Gap of an XYZ ferromagnet at its factorizing field on the breathing pyrochlore lattice

Spins ½ sit on the breathing pyrochlore lattice (each site has 3 up-tetrahedron bonds and 3 down-tetrahedron bonds). H sums a term h over the bonds: P + (1/2)Q on up-tetrahedron bonds and 2P + Q on down-tetrahedron bonds, where P projects on |↑↑⟩ − 3|↓↓⟩ and Q on the singlet. Bound the least nonzero level Δ in the limit of large tori.

All bounds are rounded outwards (lower ones down, upper ones up). The percentage width comes from the printed bounds.

In Pauli matrices, h = 3/8 − (11/40)XX′ + (1/40)YY′ + (1/8)ZZ′ − (1/5)(Z + Z′) on up-tetrahedron bonds and h = 3/4 − (11/20)XX′ + (1/20)YY′ + (1/4)ZZ′ − (2/5)(Z + Z′) on down-tetrahedron bonds. The two uniform products of |↑⟩ ± (√3/3)|↓⟩ have zero energy, and overlap by 1/2 per site.

Upper bounds. Call one ground state's spin 0 and the orthogonal spin 1. Then h on up-tetrahedron bonds gives 01 the energy 11/20 and 11 the energy 2/5, with amplitude 1/20 for 01 ↔ 10 and −√3/5 for 01 ↔ 11; h on down-tetrahedron bonds gives 01 the energy 11/10 and 11 the energy 4/5, with amplitude 1/10 for 01 ↔ 10 and −2√3/5 for 01 ↔ 11. Waves of a few flips become orthogonal to both ground states on large tori. One flip spread evenly over all sites costs 3 × 3/5 + 3 × 6/5 = 27/5. The normalized uniform waves of one flip, two on up-tetrahedron bonds and two on down-tetrahedron bonds have the matrix [[27/5,−3√2/5,−6√2/5], [−3√2/5,47/5,0], [−6√2/5,0,89/10]], whose lowest level gives Δ ≤ 4.59. The best one-flip Bloch wave found gives Δ ≤ 4.81. Bloch waves of all configurations within 1, 2, 3, 4 moves of one flip (16, 96, 662, 4690 per cell, 2 s) give 4.50, 4.17, 3.92, 3.89, and 49.9% of the best one's weight is on single flips.

Lower bounds come from H² ≥ γH. In H², products of disjoint bonds are ≥ 0, and adjacent ones obey {h,h′} ≥ −c(h + h′), with c set by the worse parity sector of three spins:
down-tetrahedron then down-tetrahedron, on ↑↑↑, ↓↓↑, ↓↑↓, ↑↓↓: h + h′ = [[4,−6,0,−6], [−6,23,−5,0], [0,−5,10,−5], [−6,0,−5,23]]/10, {h,h′} = [[8,−42,60,−42], [−42,180,−115,61], [60,−115,50,−115], [−42,61,−115,180]]/100, c = (−7 + 3√41)/20 ≤ 0.611
down-tetrahedron then up-tetrahedron, on ↑↑↑, ↓↓↑, ↓↑↓, ↑↓↓: h + h′ = [[6,−12,0,−6], [−12,41,−5,0], [0,−5,15,−10], [−6,0,−10,28]]/20, {h,h′} = [[8,−42,60,−42], [−42,180,−115,61], [60,−115,50,−115], [−42,61,−115,180]]/200, c = 0.4324 ≤ 0.433
up-tetrahedron then up-tetrahedron, on ↑↑↑, ↓↓↑, ↓↑↓, ↑↓↓: h + h′ = [[4,−6,0,−6], [−6,23,−5,0], [0,−5,10,−5], [−6,0,−5,23]]/20, {h,h′} = [[8,−42,60,−42], [−42,180,−115,61], [60,−115,50,−115], [−42,61,−115,180]]/400, c = (−7 + 3√41)/40 ≤ 0.306
Also (1/2)h ≤ h² ≤ h on up-tetrahedron bonds and h ≤ h² ≤ 2h on down-tetrahedron bonds. So the weakest bonds, the down-tetrahedron ones, are left with γ = 1 − 6 × 0.433 − 4 × 0.611 ≈ −4.0, which proves nothing.

Knabe's argument squares the star of bonds at each site, which counts each adjacent pair once and each h² twice. The star of 6 has gap ≥ 0.502. Then the weakest bonds, the down-tetrahedron ones, are left with γ = 0.502 + 0.502 − 2 ≈ −1.0, which proves nothing.
The triangles of bonds have gap 17/20 or 17/10. Square each instead, correct the count of h², and pay c for the adjacent pairs left over. Then the weakest bonds, the up-tetrahedron ones, are left with γ = 2 × 0.85 − 1 − 6 × 0.433 ≈ −1.9, which proves nothing.

A semidefinite program instead splits H² − γH, sharing out its nearby products and each P and Q among clusters so that every cluster's operator is ≥ 0:
clusters added | shapes so far | unknown weights | Δ ≥ | seconds
three connected sites | 3 | 8 | fails (≈ −0.79) | 0.03
a site with its neighbours and all their mutual bonds | 4 | 28 | 0.827 | 0.2
loops of 3 and 6 sites | 5 | 36 | 1.03 | 0.3
all connected sets of 4 | 13 | 88 | 1.03 | 0.5
all connected sets of 5 | 29 | 316 | 1.36 | 1
two loops with a common bond, up to 7 sites | 31 | 368 | 1.86 | 2
Without the products of disjoint bonds, the last row would give 0.647.

So 1.86 ≤ Δ ≤ 3.89, a width of 52% of the upper bound.